Raising a lower bound with T1 and T2 operators, a few at a time: 6 electrons in 5 orbitals of dinitrogen tetroxide with its N2–N4 bond stretched to 2.20 Å

Dinitrogen tetroxide (N₂O₄, SMILES O=[N+]([O-])[N+](=O)[O-], with its heavy atoms numbered from the left), with its N2–N4 bond stretched from 1.71 to 2.20 Å. Bond lengths in Å: N4–O6 1.18. We keep 6 electrons in 5 localized RHF/6-31G orbitals, and freeze the other 40. Filled in the mean field: 1 = σ(N4–O6), 2 = σ(N2–N4), 3 = p(O3). Empty: 4 = σ*(N2–N4), 5 = σ*(N4–O6).

Let a_p and b_p remove an up and a down electron from orbital p, and E_pq = a_p†a_q + b_p†b_q. Then H = Σ h_pq E_pq + ½ Σ (pq|rs) (E_pq E_rs − δ_qr E_ps) is defined by these rounded integrals, with h_pq = h_qp and (pq|rs) = (qp|rs) = (rs|pq). Any others are set to zero. That can drop small repulsion integrals, apart from their mean field, which we add to h. With that and the rounding, this H is only a model of the active space. Energies are in millihartree.
h11 = −3550, h22 = −2710, h33 = −2309, h44 = −2173, h55 = −1878, h12 = −77, h13 = −1, h14 = 27, h15 = −170, h23 = −42, h24 = 129, h25 = −21, h34 = −76, h35 = 12, h45 = 56
(11|11) = 904, (11|22) = 413, (11|33) = 187, (11|44) = 397, (11|55) = 805, (22|22) = 567, (22|33) = 311, (22|44) = 463, (22|55) = 391, (33|33) = 701, (33|44) = 329, (33|55) = 184, (44|44) = 427, (44|55) = 388, (55|55) = 782
(12|12) = 23, (13|13) = 3, (14|14) = 19, (15|15) = 194, (23|23) = 21, (24|24) = 146, (25|25) = 19, (34|34) = 62, (35|35) = 4, (45|45) = 24
(11|12) = −10, (11|13) = 21, (11|14) = 32, (11|15) = 2, (11|23) = −52, (11|24) = −136, (11|25) = 41, (11|34) = 69, (11|35) = −20, (22|12) = 28, (22|13) = −11, (22|14) = −29, (22|15) = 70, (22|25) = −11, (22|34) = 63, (22|35) = −3, (22|45) = −3, (33|12) = 2, (33|13) = −8, (33|14) = −11, (33|15) = 17, (33|23) = 28, (33|24) = 59, (33|25) = −12, (33|34) = −128, (33|35) = 19, (33|45) = −11, (44|12) = 12, (44|13) = −5, (44|14) = −14, (44|15) = 43, (44|25) = −7, (44|34) = 37, (55|12) = −16, (55|13) = 21, (55|14) = 33, (55|15) = −31, (55|23) = −48, (55|24) = −128, (55|25) = 34, (55|34) = 66, (55|35) = −18, (55|45) = 4
(12|13) = −7, (12|14) = −17, (12|15) = 27, (12|23) = −8, (12|24) = −20, (12|25) = 7, (12|34) = 5, (12|35) = −2, (12|45) = −10, (13|14) = 7, (13|15) = −11, (13|45) = 2, (14|15) = −15, (14|25) = −5, (14|34) = −3, (14|45) = 7, (15|23) = −13, (15|24) = −42, (15|25) = −25, (15|34) = 12, (15|35) = 13, (15|45) = 26, (23|24) = 52, (23|25) = −3, (23|34) = −6, (23|45) = −5, (24|25) = −7, (24|34) = −16, (24|45) = −15, (25|35) = −7, (25|45) = −16, (34|35) = −7, (34|45) = 3, (35|45) = 6

E₀ is the lowest energy of this finite-basis H for N↑ = 3 up and N↓ = 3 down electrons. Write u_p = a_p†a_p and d_p = b_p†b_p for the occupations. ⟨H⟩ is linear in the moments, the expectation values of normal-ordered products, which make up the reduced density matrices (RDMs). As H is real, we can take the state to be real, so that a product and its adjoint have the same moment. We also average every state over exchanging up and down, so that ⟨d1⟩ = ⟨u1⟩ and so on. Minimizing ⟨H⟩ over all values of the moments that meet a chosen set of necessary conditions is a semidefinite program, and gives a lower bound (the variational 2-RDM method, or bootstrap).

The N-representability conditions that we impose are:
- Sum rules: ⟨(N↑ − 3)X⟩ = ⟨(N↓ − 3)X⟩ = 0, where X is 1, a_p†a_q or b_p†b_q.
- The square O†O has ⟨O†O⟩ ≥ 0 for every real combination O of the operators in a chosen basis, so that their moment matrix ⟨A†B⟩ is positive semidefinite. It has a block for each way of changing N↑ and N↓, up to exchanging them: a†a (with b†b and 1), a†b, aa, ba, a†a†, a†b†, a and a†. Complete blocks give the P (pair), Q (hole pair) and G (particle–hole) conditions.

For a cubic operator O, the three-body terms cancel in the anticommutator {O†, O} = O†O + OO†, which we take as its square. So ⟨{O†, O}⟩ ≥ 0 is one more condition on the same moments (Erdahl). Cubic operators in the basis get blocks of their own, with entries ⟨{A†, B}⟩. The blocks are a†aa (with b†ba) and b†aa, which if complete give the T2 condition, and aaa and baa, which give T1.

This H is small enough to diagonalize, so we do that first. To make a trial state, we take the main kets of the exact lowest state, and optimize and round their amplitudes. This trial state, which we don't normalize, gives an upper bound. In its kets, pq creates the singlet pair a_p†b_q† + a_q†b_p†, and pp creates a_p†b_p†.
ψ = 1000|11 22 33⟩ − 172|11 33 44⟩ − 62|11 22 44⟩ − 62|22 33 55⟩ − 55|11 23 44⟩ + 12|15 24 33⟩ − 11|12 33 55⟩ + 11|33 44 55⟩ + 10|11 24 33⟩ + 10|11 33 45⟩ − 7|11 33 55⟩ + 6|11 22 34⟩ + 6|11 22 45⟩ + 6|13 22 55⟩ + 6|22 33 45⟩ − 5|12 33 44⟩ + 5|14 22 33⟩ − 5|15 22 34⟩ − 5|22 33 44⟩ − 4|15 33 44⟩ + 4|22 44 55⟩ + 3|11 23 45⟩ − 3|11 23 55⟩ − 3|12 33 45⟩ − 3|14 33 55⟩ + 3|23 44 55⟩ − 2|11 25 33⟩ − 2|15 23 44⟩ + 2|25 33 44⟩ − |11 22 55⟩ − |14 22 55⟩ − |14 23 55⟩ + |15 22 44⟩ − |22 35 44⟩
Its energy is U ≈ −11462.439, and its correlation energy, counted from its first ket, is 46. The orbitals hold 1.99, 1.94, 1.99, 0.08 and 0.01 electrons, each rounded separately. By the gap we mean U minus the lower bound, and by a gain or loss a rise or fall of the lower bound. We also use E₀ to judge our progress and decide when to stop.

We start with every linear and quadratic operator in the basis. The bound is then −11463.063.

At each step we look for single operators or small groups that would rule out the current minimizer, and shortlist them, mainly by cheap estimates that use ψ. We try each candidate by solving again, and keep the one that raises the bound most per operator. Those that we show or work through are picked afterwards: the winner, and a sample that favours large gains and violations. Choices are made before rounding, and ties or very near ties are broken arbitrarily. Gains, losses and computed bounds follow from the rounded gaps, so a very small gain or loss shows as zero. Moments, matrix entries, weights and other diagnostics are each rounded from unrounded values, so they can disagree in the last digits, or show as zero when small. Numbers are computed in floating point unless they are called proved. Proved bounds are rounded outwards, and the windows between them come from the printed numbers, as do percentages. By the minimizer we mean the optimal moments, taken near their analytic centre if they aren't unique.

The dual solution is a certificate: it writes ⟨H⟩ as the bound plus nonnegative terms, such as weighted squares. A term's slack is its value in ψ, so the slacks add up to the gap and show where the bound, or ψ, falls short. In a tight certificate, an operator's square can therefore have a large weight only if the operator nearly annihilates ψ. A certificate's split into squares isn't unique, so squares that we quote in different places can come from different splits.

Step 1. The gap is 0.624. We try 24 candidates, and show 5.
Slack in each block or other part of the certificate, leaving out any that rounds to zero: a†a 0.38, a†b 0.13, ba 0.03, a†a† 0.01, a†b† 0.07.
Terms with most slack, taking at most one from each block: the square of u4 + d4 + 0.99 u3 − 3.95 + … with weight 423 has 0.14; the square of a1†b5 + 0.99 a1†b1 + 0.97 a5†b5 − 0.21 a2†b5 + … with weight 383 has 0.08; the square of a1†b1† + 0.19 a2†b2† − 0.15 a2†b4† − 0.15 a4†b2† + … with weight 308 has 0.030.
The off-diagonal moments that lower the minimizer's energy most, relative to ψ, are ⟨a1†b2†b4a5⟩ = 0.0175 (0.0145 in ψ; coefficient −168 in ⟨H⟩, counting every term with this moment), ⟨a1†b1†b4a4⟩ = −0.013 (−0.005 in ψ; coefficient 38 in ⟨H⟩), ⟨a1†b1†b5a5⟩ = −0.0624 (−0.0617 in ψ; coefficient 388 in ⟨H⟩) and ⟨d3a3†a4⟩ = 0.00661 (0.00632 in ψ; coefficient −512 in ⟨H⟩).
Gains from some candidates: a4†a5a1, b1†b4a1, b4†b1a5 and b5†b2a5 → 0.015; b1†a2a1, b2†a4a1, b4†a5a1, b4†a4a2 and b5†a5a4 → 0.044; b2†a5a1, b2†a4a2, b2†a4a3, b5†a5a2 and b5†a5a4 → 0.036; b4†a5a1 and b5†a5a4 → 0.006; b4a5a1, b5a5a1, b2a5a2 and b1a5a4 → 0.018.
A larger group can help where its members can't. So when progress is slow, we may also add many of a block's operators at once, and repeatedly drop those that the certificate needs least. Of the groups along the way that are small enough for one step (never over 14) and keep over 15% of the gain that the pruning starts with, we take the one that gains most per operator. Blocks that are hardly violated or lack fewer than four operators are left out. A dash means that the operators added gain too little to be worth pruning, or that pruning left no such group. In block a†aa the pruning starts from only 64 of the missing operators.
block | lowest eigenvalue if complete | missing operators | gain from all | group left by pruning | its gain | per operator
a†aa | −0.0017 | 175 | 0.602 | a2†a5a1, a4†a5a1, b1†b4a1, b2†b5a1 | 0.020 | 0.0050
b†aa | −0.00092 | 50 | 0.538 | b1†a4a1, b1†a5a2, b1†a5a4, b2†a4a1, b2†a5a1, b2†a4a2, b2†a5a4, b4†a5a1, b4†a3a2, b4†a5a2, b4†a5a4, b5†a2a1, b5†a4a1, b5†a5a1 | 0.249 | 0.018
baa | −0.00089 | 50 | 0.474 | b1a2a1, b1a4a1, b2a4a1, b4a4a1, b1a5a1, b2a5a1, b4a5a1, b5a5a1, b2a4a2, b2a5a2, b5a5a2, b2a4a3, b4a5a4, b5a5a4 | 0.180 | 0.013
We keep b1†a4a1, b1†a5a2, b1†a5a4, b2†a4a1, b2†a5a1, b2†a4a2, b2†a5a4, b4†a5a1, b4†a3a2, b4†a5a2, b4†a5a4, b5†a2a1, b5†a4a1 and b5†a5a1.

If a square averages to −v at the minimizer, forcing it up to zero should raise the bound by about kv²/2, where k is its stiffness. A new operator often gains more than that, since it allows other squares too. One extra solve gives the stiffness of every square: 1/k = gᵀ(∇²Φ)⁻¹g, where g is the gradient of that average with respect to the independent moments, and Φ = −μ Σ log det is the interior-point solver's barrier, summed over the blocks and scalar inequalities, at the central path's point with μ = gap/200.

Step 2. The gap is 0.375. We try 30 candidates, and show 6.
Terms with most slack: the square of a2†a4 + b2†b4 − 0.65 a1†a5 − 0.65 b1†b5 + … with weight 195 has 0.06; the square of b4†a5a1 + 0.67 b2†a5a1 − 0.54 b5†a5a1 + 0.34 b2†a4a2 + … with weight 356 has 0.05; the square of b5a5 + 0.1 b4a4 + 0.06 b1a1 − 0.03 b4a2 + … with weight 437 has 0.018.
The minimizer has ⟨u1u4⟩ = 0.0378 (0.0383 in ψ) and ⟨u4d4⟩ = 0.03835 (0.03803 in ψ). For A = b4†a4a1, B = b2†a5a1, C = b5†a5a1 and D = b4†a5a2,
⟨{A†, A}⟩ = ⟨u4⟩ + ⟨u1u4⟩ − ⟨u1d4⟩ − ⟨u4d4⟩ = 0.000693
⟨{A†, B}⟩ = −⟨a2†b4†b5a4⟩ = −0.000315, ⟨{B†, B}⟩ = ⟨u2⟩ + ⟨u1u5⟩ − ⟨u1d2⟩ − ⟨u2d5⟩ = 0.000274
⟨{A†, C}⟩ = −⟨a4†b5†b4a5⟩ = −0.000268, ⟨{B†, C}⟩ = ⟨a2†a5⟩ − ⟨d1a2†a5⟩ − ⟨d5a2†a5⟩ = −0.000003, ⟨{C†, C}⟩ = ⟨u5⟩ + ⟨u1u5⟩ − ⟨u1d5⟩ − ⟨u5d5⟩ = 0.000237
⟨{A†, D}⟩ = ⟨a1†a4†a5a2⟩ = 0.00392, ⟨{B†, D}⟩ = −⟨a1†b4†b2a2⟩ = −0.00104, ⟨{C†, D}⟩ = −⟨a1†b4†b5a2⟩ = −0.00099, ⟨{D†, D}⟩ = ⟨u4⟩ + ⟨u2u5⟩ − ⟨u2d4⟩ − ⟨u4d5⟩ = 0.035
So O = A + 0.8B + 0.8C − 0.07D has ⟨{O†, O}⟩ = −0.000067, against 0.00020 in ψ.
Adding b4†a4a1 would give the enlarged matrix the lowest eigenvalue −0.00020, whose eigenvector's square has stiffness 320000, which suggests a gain of 0.006. It gains 0.009.
Other candidates:
add | lowest eigenvector of the enlarged matrix | eigenvalue −v | eigenvector's square in ψ | k | kv²/2 | gain
b2†a5a2, b3†a5a2 | 0.7 b2†a5a2 − 0.6 b2†a5a1 − 0.2 b1†a4a1 − 0.2 b3†a5a2 + … | −0.00026 | 0.000059 | 380000 | 0.013 | 0.045
b2†a5a2, b3†a5a2, b5†a5a3 | 0.7 b2†a5a2 − 0.5 b2†a5a1 − 0.3 b4†a5a4 − 0.2 b5†a5a3 + … | −0.00029 | 0.000092 | 260000 | 0.011 | 0.049
b3†a5a3 | 0.7 b2†a5a1 + 0.6 b5†a5a1 + 0.4 b2†a4a2 + 0.09 b3†a5a3 + … | −0.000025 | 0.000040 | 6300000 | 0.002 | 0.006
b3†a5a4 | 0.7 b4†a5a1 + 0.5 b4†a5a4 − 0.4 b5†a5a1 − 0.013 b3†a5a4 + … | −0.000080 | 0.000057 | 4100000 | 0.013 | 0.020
b5†a3a1 | 0.7 b2†a5a1 − 0.7 b1†a4a1 − 0.1 b4†a5a4 + 0.009 b5†a3a1 + … | −0.000067 | 0.000056 | 2900000 | 0.007 | 0.022
We keep b2†a5a2 and b3†a5a2.

Step 3. The gap is 0.330. We try 30 candidates, and show 9.
Slack by part: a†a 0.134, a†b 0.033, ba 0.020, a†a† 0.010, a†b† 0.045, b†aa 0.088.
The minimizer has ⟨u3u5⟩ = 0.0041 (0.0047 in ψ). For A = b1†a2a1, B = b5†a5a1, C = b5†a5a3 and D = b5†a4a1,
⟨{A†, A}⟩ = ⟨u1⟩ + ⟨u1u2⟩ − ⟨u1d1⟩ − ⟨u1d2⟩ = 0.000223
⟨{A†, B}⟩ = −⟨a1†b5†b2a5⟩ = −0.000049, ⟨{B†, B}⟩ = ⟨u5⟩ + ⟨u1u5⟩ − ⟨u1d5⟩ − ⟨u5d5⟩ = 0.00022
⟨{A†, C}⟩ = 0, ⟨{B†, C}⟩ = ⟨u5a1†a3⟩ − ⟨d5a1†a3⟩ = −0.00006, ⟨{C†, C}⟩ = ⟨u5⟩ + ⟨u3u5⟩ − ⟨u3d5⟩ − ⟨u5d5⟩ = 0.00043
⟨{A†, D}⟩ = −⟨a1†b4†b2a5⟩ = 0.00274, ⟨{B†, D}⟩ = ⟨u1a4†a5⟩ − ⟨d5a4†a5⟩ = −0.00193, ⟨{C†, D}⟩ = ⟨a1†a4†a5a3⟩ = −0.00148, ⟨{D†, D}⟩ = ⟨u5⟩ + ⟨u1u4⟩ − ⟨u1d5⟩ − ⟨u4d5⟩ = 0.0408
So O = A − 0.7B − 0.4C − 0.1D has ⟨{O†, O}⟩ = −0.000094, against 0.00015 in ψ.
Adding b1†a2a1 and b5†a5a3 would give eigenvalue −0.00024 and stiffness 210000, so we expect 0.006. They gain 0.019, and separately they gain 0.013 and 0.004.
Other candidates:
add | eigenvector | −v | in ψ | k | kv²/2 | gain
b1†a2a1 | 0.8 b1†a2a1 + 0.3 b2†a5a2 − 0.2 b4†a5a4 + 0.2 b4†a5a1 + … | −0.00013 | 0.000086 | 1200000 | 0.010 | 0.013
b2†a3a1, b3†a2a1 | 0.9 b3†a2a1 + 0.3 b2†a3a1 + 0.2 b5†a5a1 + 0.1 b4†a5a4 + … | −0.00031 | 0.00016 | 140000 | 0.007 | 0.008
b3†a5a1, b4†a4a1 | 0.7 b4†a4a1 + 0.6 b3†a5a1 − 0.3 b4†a5a1 + 0.3 b2†a5a1 + … | −0.00036 | 0.000057 | 130000 | 0.008 | 0.026
b3†a5a4 | 0.8 b4†a5a1 + 0.4 b4†a5a4 − 0.3 b5†a5a1 − 0.013 b3†a5a4 + … | −0.000089 | 0.000054 | 4300000 | 0.017 | 0.020
b4†a4a1 | 0.7 b4†a4a1 + 0.5 b2†a5a1 − 0.4 b5†a5a1 − 0.2 b4†a5a1 + … | −0.00023 | 0.000064 | 320000 | 0.008 | 0.011
b4†a4a2 | 0.6 b4†a4a2 + 0.6 b4†a5a1 + 0.4 b2†a5a2 − 0.3 b1†a4a1 + … | −0.00010 | 0.000073 | 1200000 | 0.006 | 0.020
b5†a3a1 | 0.7 b2†a5a1 − 0.6 b1†a4a1 − 0.2 b5†a5a1 + 0.009 b5†a3a1 + … | −0.000079 | 0.000044 | 2500000 | 0.008 | 0.026
b5†a5a3 | 0.7 b4†a5a4 + 0.5 b5†a5a3 − 0.3 b2†a5a2 − 0.2 b2†a4a2 + … | −0.00015 | 0.00016 | 110000 | 0.001 | 0.004
We keep b5†a3a1, which takes two electrons from σ(N4–O6) and p(O3) and puts one into σ*(N4–O6).

Step 4. The gap is 0.304. We try 31 candidates, and show 8.
The minimizer has ⟨u4d5⟩ = 0.0013 (0.0006 in ψ). For A = b4†a5a1, B = b1†a2a1, C = b4†a5a2 and D = b2†a5a4,
⟨{A†, A}⟩ = ⟨u4⟩ + ⟨u1u5⟩ − ⟨u1d4⟩ − ⟨u4d5⟩ = 0.000255
⟨{A†, B}⟩ = −⟨a1†b5†b2a4⟩ = −0.000230, ⟨{B†, B}⟩ = ⟨u1⟩ + ⟨u1u2⟩ − ⟨u1d1⟩ − ⟨u1d2⟩ = 0.000229
⟨{A†, C}⟩ = ⟨u5a1†a2⟩ − ⟨d4a1†a2⟩ = −0.00015, ⟨{B†, C}⟩ = ⟨a1†b4†b1a5⟩ = −0.00001, ⟨{C†, C}⟩ = ⟨u4⟩ + ⟨u2u5⟩ − ⟨u2d4⟩ − ⟨u4d5⟩ = 0.0346
⟨{A†, D}⟩ = −⟨a1†b2†b4a4⟩ = −0.00530, ⟨{B†, D}⟩ = 0, ⟨{C†, D}⟩ = −⟨a2†b2†b4a4⟩ = 0.1652, ⟨{D†, D}⟩ = ⟨u2⟩ − ⟨u2d4⟩ − ⟨u2d5⟩ + ⟨u4u5⟩ = 0.957
So O = A + 0.8B − 0.12C + 0.03D has ⟨{O†, O}⟩ = −0.000076, against 0.00026 in ψ.
Adding b1†a2a1 would give eigenvalue −0.00015 and stiffness 1200000, so we expect 0.014. It gains 0.018.
Other candidates:
add | eigenvector | −v | in ψ | k | kv²/2 | gain
b1†a4a2 | 0.7 b4†a5a4 + 0.6 b1†a4a1 − 0.3 b2†a5a2 − 0.2 b1†a4a2 + … | −0.000029 | 0.000021 | 8200000 | 0.003 | 0.008
b2†a5a3 | 0.8 b2†a5a3 + 0.4 b1†a4a1 + 0.3 b3†a5a2 − 0.2 b5†a5a1 + … | −0.00016 | 0.00021 | 220000 | 0.003 | 0.008
b3†a5a1, b4†a4a1 | 0.7 b4†a4a1 + 0.6 b3†a5a1 + 0.3 b2†a5a1 − 0.3 b4†a5a1 + … | −0.00038 | 0.000054 | 130000 | 0.009 | 0.025
b3†a5a3 | 0.6 b3†a5a3 + 0.4 b4†a5a1 + 0.4 b2†a5a2 − 0.4 b2†a5a1 + … | −0.000060 | 0.000028 | 450000 | 0.001 | 0.001
b3†a5a4 | 0.8 b4†a5a1 + 0.4 b4†a5a4 − 0.3 b5†a5a1 − 0.014 b3†a5a4 + … | −0.000095 | 0.000054 | 4000000 | 0.018 | 0.021
b4†a4a1 | 0.6 b4†a4a1 + 0.5 b2†a5a1 − 0.4 b5†a5a1 − 0.2 b4†a5a1 + … | −0.00025 | 0.000055 | 320000 | 0.010 | 0.012
b4†a5a3 | 0.8 b4†a5a4 − 0.5 b2†a4a2 − 0.3 b2†a5a1 − 0.07 b4†a5a3 + … | −0.000020 | 0.000061 | 3500000 | 0.001 | 0.003
We keep b3†a5a4, which takes two electrons from σ*(N2–N4) and σ*(N4–O6) and puts one into p(O3).

Step 5. The gap is 0.283. We try 30 candidates, and show 10.
The minimizer has ⟨u4d5⟩ = 0.0012 (0.0006 in ψ). For A = b4†a5a1, B = b1†a2a1, C = b4†a5a2 and D = b2†a5a4,
⟨{A†, A}⟩ = ⟨u4⟩ + ⟨u1u5⟩ − ⟨u1d4⟩ − ⟨u4d5⟩ = 0.000284
⟨{A†, B}⟩ = −⟨a1†b5†b2a4⟩ = −0.000241, ⟨{B†, B}⟩ = ⟨u1⟩ + ⟨u1u2⟩ − ⟨u1d1⟩ − ⟨u1d2⟩ = 0.000239
⟨{A†, C}⟩ = ⟨u5a1†a2⟩ − ⟨d4a1†a2⟩ = −0.00016, ⟨{B†, C}⟩ = ⟨a1†b4†b1a5⟩ = −0.00001, ⟨{C†, C}⟩ = ⟨u4⟩ + ⟨u2u5⟩ − ⟨u2d4⟩ − ⟨u4d5⟩ = 0.0347
⟨{A†, D}⟩ = −⟨a1†b2†b4a4⟩ = −0.00530, ⟨{B†, D}⟩ = 0, ⟨{C†, D}⟩ = −⟨a2†b2†b4a4⟩ = 0.1652, ⟨{D†, D}⟩ = ⟨u2⟩ − ⟨u2d4⟩ − ⟨u2d5⟩ + ⟨u4u5⟩ = 0.957
So O = A + 0.9B − 0.12C + 0.03D has ⟨{O†, O}⟩ = −0.000062, against 0.00030 in ψ.
Adding b1†a2a1 would give eigenvalue −0.00015 and stiffness 1300000, so we expect 0.015. It gains 0.021.
Gains from other candidates: b1†a5a1 → 0.014; b1†a4a2 → 0.010; b2†a4a3 → 0.015; b2†a5a3 → 0.008; b3†a3a1 → 0.003; b3†a4a3 → 0.006; b4†a3a1 → 0.007; b4†a4a1 → 0.010; b5†a5a2 → 0.004.
We keep b1†a2a1, which takes two electrons from σ(N4–O6) and σ(N2–N4) and puts one into σ(N4–O6). The new certificate has b1†a2a1 in the square of b4†a5a1 + 0.59 b1†a2a1 − 0.37 b5†a5a1 + 0.28 b2†a5a2 + …, with weight 245, and its cross terms with b1†a2a1 supply 80 of the coefficient 108 of ⟨a1†b2†b1a5⟩ in ⟨H⟩.

Step 6. The gap is 0.262. We try 30 candidates, and show 9.
Terms with most slack: the square of a1†a5 + b1†b5 + 0.24 u2 − 0.83 + … with weight 651 has 0.05; the square of b4†a5a1 + 0.64 b2†a5a1 − 0.48 b5†a5a1 + 0.36 b2†a4a2 + … with weight 391 has 0.029.
add | eigenvector | −v | in ψ | k | kv²/2 | gain
b1†a5a1 | 0.7 b1†a5a1 − 0.6 b4†a5a1 − 0.2 b4†a5a4 + 0.1 b4†a5a2 + … | −0.00016 | 0.000027 | 840000 | 0.011 | 0.014
b1†a4a3 | 0.6 b2†a4a2 + 0.6 b1†a4a1 + 0.3 b2†a5a1 − 0.2 b1†a4a3 + … | −0.000020 | 0.000044 | 4700000 | 0.001 | 0.003
b1†a5a3 | 0.8 b2†a5a1 + 0.4 b4†a5a4 − 0.3 b2†a5a2 + 0.1 b1†a5a3 + … | −0.000012 | 0.000043 | 11000000 | 0.001 | 0.005
b2†a4a3 | 0.7 b2†a5a1 + 0.5 b2†a4a2 − 0.4 b2†a4a3 − 0.3 b4†a5a4 + … | −0.000030 | 0.000036 | 4500000 | 0.002 | 0.010
b3†a5a1 | 0.7 b3†a5a1 − 0.6 b4†a5a1 − 0.2 b2†a5a1 + 0.2 b5†a5a1 + … | −0.00012 | 0.000056 | 1400000 | 0.010 | 0.015
b4†a4a1 | 0.7 b4†a4a1 + 0.5 b2†a5a1 − 0.4 b5†a5a1 − 0.2 b4†a5a1 + … | −0.00021 | 0.000049 | 250000 | 0.006 | 0.006
b4†a4a2 | 0.6 b4†a4a2 + 0.4 b2†a5a2 + 0.4 b4†a5a1 − 0.3 b4†a5a4 + … | −0.000063 | 0.000059 | 300000 | 0.001 | 0.004
b4†a5a3 | 0.9 b4†a5a1 − 0.4 b5†a5a1 + 0.2 b1†a2a1 + 0.1 b4†a5a3 + … | −0.000056 | 0.000025 | 5200000 | 0.008 | 0.017
b5†a3a2 | 0.6 b2†a5a1 + 0.5 b2†a4a2 + 0.4 b1†a4a1 − 0.004 b5†a3a2 + … | −0.000013 | 0.000027 | 38000000 | 0.003 | 0.007
We keep b4†a5a3, which takes two electrons from p(O3) and σ*(N4–O6) and puts one into σ*(N2–N4). Since b4†a5a3 takes an electron from the nearly empty σ*(N4–O6), and its adjoint puts an electron into the nearly full p(O3), both nearly annihilate ψ, and its square averages to only 0.011 there. The new certificate has b4†a5a3 in the square of b4†a5a1 + 0.44 b1†a2a1 − 0.42 b5†a5a1 + 0.1 b4†a5a3 + …, with weight 374.

Step 7. The gap is 0.245. We try 30 candidates, and show 6.
add | eigenvector | −v | in ψ | k | kv²/2 | gain
b1†a5a1 | 0.7 b1†a5a1 − 0.6 b4†a5a1 − 0.2 b4†a5a4 + 0.1 b4†a5a2 + … | −0.00015 | 0.000017 | 880000 | 0.010 | 0.015
b2†a3a1, b3†a2a1 | 0.9 b3†a2a1 + 0.3 b2†a3a1 + 0.2 b5†a5a1 + 0.1 b2†a5a1 + … | −0.00028 | 0.00012 | 150000 | 0.006 | 0.007
b3†a3a1 | 0.9 b5†a5a1 + 0.3 b2†a5a1 + 0.2 b2†a4a2 − 0.06 b3†a3a1 + … | −0.0000091 | 0.000023 | 9000000 | <0.001 | 0.001
b3†a5a1 | 0.8 b3†a5a1 − 0.6 b4†a5a1 − 0.2 b2†a5a1 + 0.1 b5†a5a1 + … | −0.00013 | 0.000051 | 1700000 | 0.014 | 0.020
b4†a4a1 | 0.7 b4†a4a1 + 0.4 b2†a5a1 − 0.4 b5†a5a1 − 0.2 b4†a5a2 + … | −0.00021 | 0.000051 | 270000 | 0.006 | 0.008
b5†a3a2 | 0.5 b2†a4a2 + 0.5 b2†a5a1 + 0.5 b1†a4a1 − 0.004 b5†a3a2 + … | −0.000013 | 0.000024 | 40000000 | 0.003 | 0.006
We keep b3†a5a1, which takes two electrons from σ(N4–O6) and σ*(N4–O6) and puts one into p(O3). Since b3†a5a1 takes an electron from the nearly empty σ*(N4–O6), and its adjoint puts an electron into the nearly full σ(N4–O6), both nearly annihilate ψ, and its square averages to only 0.0002 there. The new certificate has b3†a5a1 in the square of b2†a5a1 − 0.73 b3†a5a1 + 0.57 b2†a4a2 + 0.5 b4†a5a1 + …, with weight 215, and its cross terms with b3†a5a1 supply −158 of the coefficient −304 of ⟨a3†a4⟩ in ⟨H⟩.

Step 8. The gap is 0.225. We try 30 candidates, and show 8.
Slack by part: a†a 0.099, a†b 0.023, ba 0.008, a†a† 0.008, a†b† 0.032, b†aa 0.055.
(a) The minimizer has ⟨u4d5⟩ = 0.0012 (0.0006 in ψ). For A = b1†a5a1, B = b4†a5a1, C = b5†a4a1 and D = b5†a2a1,
⟨{A†, A}⟩ = ⟨u1⟩ + ⟨u1u5⟩ − ⟨u1d1⟩ − ⟨u1d5⟩ = 0.000213
⟨{A†, B}⟩ = ⟨a1†a4⟩ − ⟨d1a1†a4⟩ − ⟨d5a1†a4⟩ = 0.000119, ⟨{B†, B}⟩ = ⟨u4⟩ + ⟨u1u5⟩ − ⟨u1d4⟩ − ⟨u4d5⟩ = 0.00028
⟨{A†, C}⟩ = −⟨a1†b4†b5a5⟩ = 0.00094, ⟨{B†, C}⟩ = −⟨a4†b4†b5a5⟩ = −0.00202, ⟨{C†, C}⟩ = ⟨u5⟩ + ⟨u1u4⟩ − ⟨u1d5⟩ − ⟨u4d5⟩ = 0.041
⟨{A†, D}⟩ = −⟨a1†b2†b5a5⟩ = −0.0104, ⟨{B†, D}⟩ = −⟨a2†b4†b5a5⟩ = −0.0001, ⟨{C†, D}⟩ = ⟨u1a2†a4⟩ − ⟨d5a2†a4⟩ = 0.008, ⟨{D†, D}⟩ = ⟨u5⟩ + ⟨u1u2⟩ − ⟨u1d5⟩ − ⟨u2d5⟩ = 0.96
So O = A − 0.7B − 0.06C + 0.01D has ⟨{O†, O}⟩ = −0.000071, against 0.00017 in ψ.
Adding b1†a5a1 would give eigenvalue −0.00017 and stiffness 1100000, so we expect 0.016. It gains 0.017.
(b) For A = b3†a2a1, B = b2†a3a1 and C = b3†a5a4,
⟨{A†, A}⟩ = ⟨u3⟩ + ⟨u1u2⟩ − ⟨u1d3⟩ − ⟨u2d3⟩ = 0.00364
⟨{A†, B}⟩ = −⟨a2†b2†b3a3⟩ = −0.01049, ⟨{B†, B}⟩ = ⟨u2⟩ + ⟨u1u3⟩ − ⟨u1d2⟩ − ⟨u2d3⟩ = 0.0294
⟨{A†, C}⟩ = ⟨a1†a2†a5a4⟩ = −0.011, ⟨{B†, C}⟩ = 0, ⟨{C†, C}⟩ = ⟨u3⟩ − ⟨u3d4⟩ − ⟨u3d5⟩ + ⟨u4u5⟩ = 0.96
So O = A + 0.35B + 0.01C has ⟨{O†, O}⟩ = −0.00023, against 0.00023 in ψ.
Adding b2†a3a1 and b3†a2a1 would give eigenvalue −0.00035 and stiffness 130000, so we expect 0.008. They gain 0.008, and separately they gain 0.000 and 0.001.
Gains from other candidates: b1†a4a2 → 0.003; b1†a4a3 → 0.003; b2†a3a1, b3†a2a1 and b3†a3a1 → 0.011; b4†a4a1 → 0.010; b4†a4a2 → 0.006; b5†a3a2 → 0.005.
We keep b1†a5a1, which takes two electrons from σ(N4–O6) and σ*(N4–O6) and puts one into σ(N4–O6). To see why b1†a5a1 and b5†a2a1 go together, note that b1†a5a1|12 33 55⟩ = b5†a2a1|11 22 33⟩. These kets have amplitudes −11 and 1000 in ψ, so they cancel in b1†a5a1 + 0.011 b5†a2a1. Its square averages to 0.00011 in ψ, against 0.00023 for b1†a5a1 alone. The new certificate has b1†a5a1 in the square of b1†a5a1 − 0.48 b4†a5a1 + 0.46 b5†a5a1 − 0.4 b2†a4a2 + …, with weight 175.

Step 9. The gap is 0.208. We try 28 candidates, and show 7.
add | eigenvector | −v | in ψ | k | kv²/2 | gain
b1†a5a3 | 0.8 b3†a5a1 + 0.3 b1†a5a1 + 0.3 b2†a5a1 + 0.2 b1†a5a3 + … | −0.000061 | 0.000060 | 6300000 | 0.012 | 0.011
b2†a3a2 | 0.7 b2†a4a2 + 0.5 b2†a5a1 − 0.3 b4†a5a4 − 0.2 b2†a3a2 + … | −0.000012 | 0.000032 | 6500000 | <0.001 | 0.003
b2†a4a3 | 0.5 b2†a5a1 − 0.5 b4†a5a4 − 0.4 b2†a4a3 − 0.4 b1†a4a1 + … | −0.000048 | 0.000036 | 1600000 | 0.002 | 0.010
b3†a3a2 | 0.8 b1†a2a1 − 0.6 b3†a3a2 + 0.1 b4†a5a1 − 0.1 b2†a4a2 + … | −0.00011 | 0.000059 | 120000 | 0.001 | 0.003
b3†a5a3 | 0.7 b3†a5a3 + 0.6 b1†a5a1 + 0.2 b2†a5a2 − 0.2 b2†a5a1 + … | −0.00017 | 0.000026 | 130000 | 0.002 | 0.009
b4†a3a1 | 0.6 b3†a5a1 + 0.6 b1†a4a1 − 0.3 b2†a5a2 + 0.007 b4†a3a1 + … | −0.000040 | 0.000035 | 8600000 | 0.007 | 0.011
b4†a4a1 | 0.7 b4†a4a1 − 0.5 b5†a5a1 + 0.4 b2†a5a1 − 0.2 b4†a5a2 + … | −0.00018 | 0.000041 | 440000 | 0.007 | 0.010
We keep b1†a5a3, which takes two electrons from p(O3) and σ*(N4–O6) and puts one into σ(N4–O6).

Step 10. The gap is 0.197. We try 24 candidates, and show 6.
add | eigenvector | −v | in ψ | k | kv²/2 | gain
b2†a3a2 | 0.6 b2†a4a2 − 0.4 b4†a5a4 + 0.4 b2†a5a2 − 0.2 b2†a3a2 + … | −0.000018 | 0.000041 | 1600000 | <0.001 | 0.002
b2†a5a3 | 0.6 b1†a4a1 + 0.5 b2†a5a3 + 0.4 b1†a5a1 − 0.3 b2†a5a1 + … | −0.000075 | 0.000056 | 1000000 | 0.003 | 0.007
b3†a4a2 | 0.6 b4†a5a4 + 0.4 b3†a4a2 + 0.4 b3†a5a1 − 0.3 b2†a4a2 + … | −0.000049 | 0.000030 | 1500000 | 0.002 | 0.005
b3†a5a3 | 0.7 b3†a5a3 + 0.5 b1†a5a1 − 0.4 b3†a5a1 + 0.2 b2†a5a2 + … | −0.00018 | 0.000028 | 250000 | 0.004 | 0.014
b4†a3a1 | 0.6 b1†a4a1 + 0.6 b3†a5a1 − 0.3 b2†a5a2 + 0.007 b4†a3a1 + … | −0.000032 | 0.000023 | 13000000 | 0.007 | 0.010
b4†a4a1 | 0.7 b4†a4a1 − 0.6 b5†a5a1 + 0.3 b2†a5a1 − 0.2 b4†a5a2 + … | −0.00019 | 0.000040 | 390000 | 0.007 | 0.010
We keep b3†a5a3, which takes two electrons from p(O3) and σ*(N4–O6) and puts one into p(O3).

Step 11. The gap is 0.183. We try 25 candidates.
Terms with most slack: the square of a1†a5 + b1†b5 − 0.16 a2†a4 − 0.38 + … with weight 696 has 0.043; the square of b3†a5a1 + 0.33 b5†a5a1 + 0.25 b4†a5a4 − 0.23 b2†a4a2 + … with weight 242 has 0.017; the square of a2†b4 − 0.31 a4†b4 − 0.25 a2†b5 − 0.23 a3†b4 + … with weight 253 has 0.014.
As a check, we then solve for each operator not yet in block b†aa, with these gains: b1†a3a1 → 0.006; b1†a3a2 → 0.002; b1†a4a2 → 0.003; b1†a4a3 → 0.001; b2†a2a1 → 0.001; b2†a3a1 → 0.001; b2†a3a2 → 0.002; b2†a4a3 → 0.005; b2†a5a3 → 0.004; b3†a2a1 → 0.001; b3†a3a1 → 0.001; b3†a4a1 → 0.006; b3†a3a2 → 0.003; b3†a4a2 → 0.004; b3†a4a3 → 0.004; b4†a2a1 → 0.001; b4†a3a1 → 0.006; b4†a4a1 → 0.009; b4†a4a2 → 0.001; b4†a4a3 → 0.001; b5†a3a2 → 0.004; b5†a4a2 → 0.002; b5†a5a2 → 0.002; b5†a4a3 → 0.000; b5†a5a3 → 0.006; b5†a5a4 → 0.010.
The best of these is also the best of our candidates. We keep b5†a5a4, which takes two electrons from σ*(N2–N4) and σ*(N4–O6) and puts one into σ*(N4–O6). The new certificate has b5†a5a4 in the square of b2†a5a1 + 0.94 b1†a5a1 + 0.89 b5†a5a4 − 0.49 b1†a4a1 + …, with weight 181.

Step 12. The gap is 0.173. We try 24 candidates, and show 7.
add | eigenvector | −v | in ψ | k | kv²/2 | gain
b1†a3a1 | 0.8 b1†a2a1 + 0.3 b1†a4a1 − 0.3 b1†a3a1 + 0.3 b2†a4a2 + … | −0.000046 | 0.000016 | 1200000 | 0.001 | 0.003
b2†a5a3 | 0.5 b1†a5a1 + 0.4 b3†a5a3 + 0.4 b2†a5a3 + 0.4 b1†a4a1 + … | −0.000047 | 0.000023 | 1100000 | 0.001 | 0.003
b3†a4a1 | 0.5 b2†a5a1 − 0.4 b1†a4a1 + 0.4 b3†a5a1 − 0.07 b3†a4a1 + … | −0.000027 | 0.000026 | 16000000 | 0.006 | 0.007
b3†a4a3 | 0.5 b2†a4a2 + 0.4 b5†a5a4 − 0.4 b4†a5a4 + 0.4 b3†a4a3 + … | −0.000023 | 0.000021 | 2400000 | 0.001 | 0.003
b4†a4a1 | 0.6 b4†a4a1 − 0.6 b5†a5a1 + 0.2 b2†a5a1 + 0.2 b3†a5a1 + … | −0.00017 | 0.000030 | 440000 | 0.006 | 0.009
b5†a3a2 | 0.6 b2†a5a1 + 0.4 b2†a4a2 + 0.4 b5†a5a4 − 0.004 b5†a3a2 + … | −0.0000094 | 0.000022 | 22000000 | 0.001 | 0.003
b5†a5a3 | 0.5 b1†a2a1 + 0.4 b2†a5a2 − 0.4 b5†a5a3 − 0.3 b4†a5a4 + … | −0.000063 | 0.000058 | 440000 | 0.001 | 0.004
We keep b4†a4a1, which takes two electrons from σ(N4–O6) and σ*(N2–N4) and puts one into σ*(N2–N4). The new certificate has b4†a4a1 in the square of b5†a5a1 − 0.5 b4†a4a1 − 0.41 b2†a4a2 − 0.27 b1†a4a1 + …, with weight 83, and its cross terms with b4†a4a1 supply 22 of the coefficient 108 of ⟨a1†a4⟩ in ⟨H⟩.

Step 13. The gap is 0.164. We try 28 candidates, and show 9.
add | eigenvector | −v | in ψ | k | kv²/2 | gain
b1†a3a1 | 0.8 b1†a2a1 + 0.3 b1†a4a1 − 0.3 b1†a3a1 + 0.2 b2†a4a2 + … | −0.000047 | 0.000015 | 1300000 | 0.001 | 0.003
b2†a4a3 | 0.5 b2†a5a1 − 0.5 b4†a5a4 − 0.5 b2†a4a3 + 0.3 b4†a4a1 + … | −0.000045 | 0.000028 | 3000000 | 0.003 | 0.008
b2†a5a3 | 0.5 b1†a5a1 + 0.5 b2†a5a3 + 0.4 b3†a5a3 + 0.3 b3†a5a2 + … | −0.000050 | 0.000022 | 1000000 | 0.001 | 0.002
b3†a4a1 | 0.6 b2†a5a1 + 0.5 b3†a5a1 − 0.3 b1†a4a1 − 0.08 b3†a4a1 + … | −0.000029 | 0.000016 | 11000000 | 0.005 | 0.007
b3†a4a2 | 0.5 b3†a4a2 + 0.4 b4†a4a1 − 0.4 b1†a2a1 − 0.4 b2†a5a2 + … | −0.000086 | 0.000044 | 730000 | 0.003 | 0.005
b4†a2a1 | 0.7 b4†a4a1 + 0.5 b2†a4a2 − 0.4 b3†a5a1 − 0.03 b4†a2a1 + … | −0.000057 | 0.0000092 | 3800000 | 0.006 | 0.006
b4†a4a2 | 0.5 b5†a5a4 − 0.4 b4†a4a2 + 0.4 b4†a4a1 + 0.3 b1†a4a1 + … | −0.000020 | 0.000035 | 2900000 | 0.001 | 0.002
b5†a4a2 | 0.5 b4†a5a4 + 0.5 b5†a5a4 + 0.4 b2†a5a1 − 0.03 b5†a4a2 + … | −0.0000051 | 0.000025 | 49000000 | 0.001 | 0.001
b5a4a1, b4a5a1, b1a5a4 | 0.6 b5a4a1 − 0.6 b4a5a1 + 0.6 b1a5a4 | −0.000019 | 0.0000005 | 9200000 | 0.002 | 0.002
We keep b2†a4a3, which takes two electrons from p(O3) and σ*(N2–N4) and puts one into σ(N2–N4).

Step 14. The gap is 0.156. We try 27 candidates, and show 10.
Slack by part: a†a 0.071, a†b 0.018, ba 0.007, a†a† 0.005, a†b† 0.019, b†aa 0.036.
add | eigenvector | −v | in ψ | k | kv²/2 | gain
b1†a3a1 | 0.8 b1†a2a1 − 0.4 b1†a3a1 + 0.2 b1†a4a1 + 0.2 b2†a4a2 + … | −0.000066 | 0.000017 | 1200000 | 0.003 | 0.005
b2†a2a1 | 0.6 b2†a5a1 − 0.4 b3†a5a3 − 0.4 b4†a4a1 + 0.05 b2†a2a1 + … | −0.0000060 | 0.000022 | 23000000 | <0.001 | 0.001
b2†a3a1 | 0.6 b2†a5a1 − 0.5 b3†a5a3 + 0.4 b3†a5a1 + 0.012 b2†a3a1 + … | −0.0000037 | 0.000027 | 32000000 | <0.001 | 0.001
b2†a5a3 | 0.7 b3†a5a3 + 0.5 b2†a5a3 + 0.3 b3†a5a2 − 0.3 b4†a4a1 + … | −0.000054 | 0.000017 | 1200000 | 0.002 | 0.002
b3†a4a1 | 0.5 b3†a5a1 + 0.5 b2†a5a1 − 0.4 b2†a4a2 − 0.08 b3†a4a1 + … | −0.000026 | 0.000021 | 11000000 | 0.004 | 0.005
b3†a4a2 | 0.4 b3†a4a2 − 0.4 b1†a2a1 − 0.4 b2†a4a2 + 0.4 b4†a5a4 + … | −0.000055 | 0.000029 | 1200000 | 0.002 | 0.005
b4†a2a1 | 0.6 b4†a4a1 − 0.5 b3†a5a1 + 0.4 b2†a4a2 − 0.03 b4†a2a1 + … | −0.000050 | 0.000012 | 4800000 | 0.006 | 0.006
b4†a3a1 | 0.6 b3†a5a1 − 0.6 b4†a4a1 + 0.3 b4†a5a4 + 0.011 b4†a3a1 + … | −0.000040 | 0.000024 | 4700000 | 0.004 | 0.005
b5†a4a2 | 0.6 b4†a5a4 + 0.4 b5†a5a4 − 0.3 b2†a5a2 − 0.03 b5†a4a2 + … | −0.0000041 | 0.000031 | 54000000 | <0.001 | 0.001
b5a4a1, b4a5a1, b1a5a4 | 0.6 b5a4a1 − 0.6 b4a5a1 + 0.6 b1a5a4 | −0.000018 | 0.0000003 | 9200000 | 0.001 | 0.002
We keep b4†a2a1, which takes two electrons from σ(N4–O6) and σ(N2–N4) and puts one into σ*(N2–N4).

Step 15. The gap is 0.150. We try 27 candidates, and show 8.
add | eigenvector | −v | in ψ | k | kv²/2 | gain
b1†a3a1 | 0.9 b1†a2a1 − 0.4 b1†a3a1 + 0.2 b1†a4a1 + 0.1 b2†a5a2 + … | −0.000076 | 0.000018 | 1600000 | 0.005 | 0.008
b1†a4a2 | 0.6 b1†a4a1 + 0.4 b1†a2a1 − 0.3 b4†a4a1 − 0.3 b1†a4a2 + … | −0.000011 | 0.000022 | 11000000 | 0.001 | 0.002
b1†a4a3 | 0.4 b3†a5a1 − 0.4 b3†a5a3 − 0.4 b2†a4a2 + 0.4 b1†a4a3 + … | −0.000016 | 0.000068 | 7800000 | 0.001 | 0.003
b2†a2a1 | 0.7 b2†a5a1 − 0.6 b4†a4a1 + 0.2 b2†a4a2 + 0.05 b2†a2a1 + … | −0.0000061 | 0.0000093 | 27000000 | 0.001 | 0.001
b2†a2a1, b2†a3a1, b3†a2a1 | 0.6 b2†a2a1 − 0.5 b3†a5a1 − 0.4 b3†a2a1 − 0.3 b2†a3a1 + … | −0.00014 | 0.000017 | 370000 | 0.004 | 0.016
b2†a5a3 | 0.6 b3†a5a3 + 0.5 b2†a5a3 + 0.4 b2†a4a2 + 0.3 b3†a5a2 + … | −0.000080 | 0.000026 | 1100000 | 0.004 | 0.006
b3†a4a1 | 0.5 b2†a4a2 − 0.5 b3†a5a1 − 0.4 b2†a5a1 + 0.09 b3†a4a1 + … | −0.000035 | 0.000014 | 12000000 | 0.007 | 0.009
b4†a4a2 | 0.5 b4†a4a1 + 0.4 b2†a4a2 + 0.4 b5†a5a4 − 0.4 b4†a4a2 + … | −0.000017 | 0.000021 | 2700000 | <0.001 | 0.002
We keep b3†a4a1, which takes two electrons from σ(N4–O6) and σ*(N2–N4) and puts one into p(O3).

In tables, O combines the new operators, and perhaps some already in the basis, so that its square has a negative average at the minimizer.

Steps 16 to 28, showing only what we keep:
step | gap | add | O | ⟨{O†, O}⟩ | in ψ | gain
16 | 0.141 | b4†a3a1 | (no short one found with round coefficients and a sizeable violation) | – | – | 0.011
17 | 0.130 | b2†a5a3 | (no short one found with round coefficients and a sizeable violation) | – | – | 0.006
18 | 0.124 | b2†a2a1, b3†a2a1 | (no short one found with round coefficients and a sizeable violation) | – | – | 0.010
19 | 0.114 | b1†a3a1 | (no short one found with round coefficients and a sizeable violation) | – | – | 0.004
20 | 0.110 | b2†a3a1 | (no short one found with round coefficients and a sizeable violation) | – | – | 0.003
21 | 0.107 | b4†a4a3 | (no short one found with round coefficients and a sizeable violation) | – | – | 0.003
22 | 0.104 | b5†a3a2 | (no short one found with round coefficients and a sizeable violation) | – | – | 0.002
23 | 0.102 | b1†a4a2 | (no short one found with round coefficients and a sizeable violation) | – | – | 0.002
24 | 0.100 | b2†a3a2, b5†a5a3 | (no short one found with round coefficients and a sizeable violation) | – | – | 0.003
25 | 0.097 | b5†a4a2, b5†a5a2, b5†a4a3 | (no short one found with round coefficients and a sizeable violation) | – | – | 0.005
26 | 0.092 | b4†a4a2 | (no short one found with round coefficients and a sizeable violation) | – | – | 0.002
27 | 0.090 | b1†a3a2 | (no short one found with round coefficients and a sizeable violation) | – | – | 0.001
28 | 0.089 | b1†a4a3 | (no short one found with round coefficients and a sizeable violation) | – | – | 0.002

At steps 20, 23 and 26 we also tried adding many operators at once and pruning them, but got no better small group. With 46 operators added, the bound is −11462.526 and the gap is 0.087. We stop here to keep the program small.

To judge what completing one block would gain, we can add up kv²/2 over the negative eigenvectors that it would have at the last minimizer:
block | lowest eigenvalue | Σ kv²/2 | gain
a†aa | −0.00024 | 0.10 | 0.065
b†aa | −0.0000073 | <0.001 | 0.001
aaa | 0 | 0 | 0.000
baa | −0.000022 | 0.018 | 0.012
Completing every cubic block would leave a gap of 0.022.

To see which of the first 18 choices still matter, we take each out of the final basis in turn:
operators | gain when added | loss if removed now
b1†a4a1, b1†a5a2, b1†a5a4, b2†a4a1, b2†a5a1, b2†a4a2, b2†a5a4, b4†a5a1, b4†a3a2, b4†a5a2, b4†a5a4, b5†a2a1, b5†a4a1, b5†a5a1 | 0.249 | 0.411
b2†a5a2, b3†a5a2 | 0.045 | 0.012
b5†a3a1 | 0.026 | 0.006
b3†a5a4 | 0.021 | 0.003
b1†a2a1 | 0.021 | 0.004
b4†a5a3 | 0.017 | 0.003
b3†a5a1 | 0.020 | 0.006
b1†a5a1 | 0.017 | 0.008
b1†a5a3 | 0.011 | 0.003
b3†a5a3 | 0.014 | 0.002
b5†a5a4 | 0.010 | 0.006
b4†a4a1 | 0.009 | 0.002
b2†a4a3 | 0.008 | 0.002
b4†a2a1 | 0.006 | 0.005
b3†a4a1 | 0.009 | 0.003
b4†a3a1 | 0.011 | 0.005
b2†a5a3 | 0.006 | 0.002
b2†a2a1, b3†a2a1 | 0.010 | 0.006

Call an orbital full if it holds over 1.5 electrons in ψ, empty if under 0.5, and otherwise half-full. This is what the bound loses when a whole class of operators is taken out of the basis, leaving aside the constant and any linear operators:
takes electrons from | puts them into | operators | loss
full, full | full | 7 | 0.022
empty, full | full | 16 | 0.151
empty, empty | full | 3 | 0.022
full, full | empty | 6 | 0.050
empty, full | empty | 12 | 0.135
empty, empty | empty | 2 | 0.018

The sum-of-squares certificate for the conditions that we chose, rounded to rational numbers and verified in exact arithmetic, proves E₀ ≥ −11462.527. These are some of its main squares:
weight | operator | slack
786 | b2†a5a1 + 0.32 b4†a5a1 + 0.16 b4†a4a2 − 0.14 b5†a5a4 + … | 0.001
577 | b1†a4a1 − 0.47 b2†a5a2 + 0.34 b4†a5a4 + 0.24 b4†a5a1 + … | 0.005
489 | b2†a4a2 − 0.56 b3†a5a1 + 0.22 b2†a4a1 + 0.15 b4†a4a2 + … | 0.003
472 | b5†a5a4 + 0.31 b1†a2a1 + 0.3 b1†a5a1 − 0.21 b1†a4a2 + … | 0.004
360 | b4†a5a1 − 0.51 b1†a5a1 + 0.45 b1†a2a1 + 0.32 b2†a5a2 + … | 0.002
170 | b1†a2a1 − 0.6 b5†a5a1 + 0.51 b2†a5a2 − 0.39 b4†a5a4 + … | 0.004

With the trial state, we have proved −11462.527 ≤ E₀ ≤ −11462.439, a window of 0.088, or 0.19% of ψ's correlation energy. Our earlier diagonalization gave E₀ ≈ −11462.461, so the lower bound is off by 0.066 and the upper by 0.022.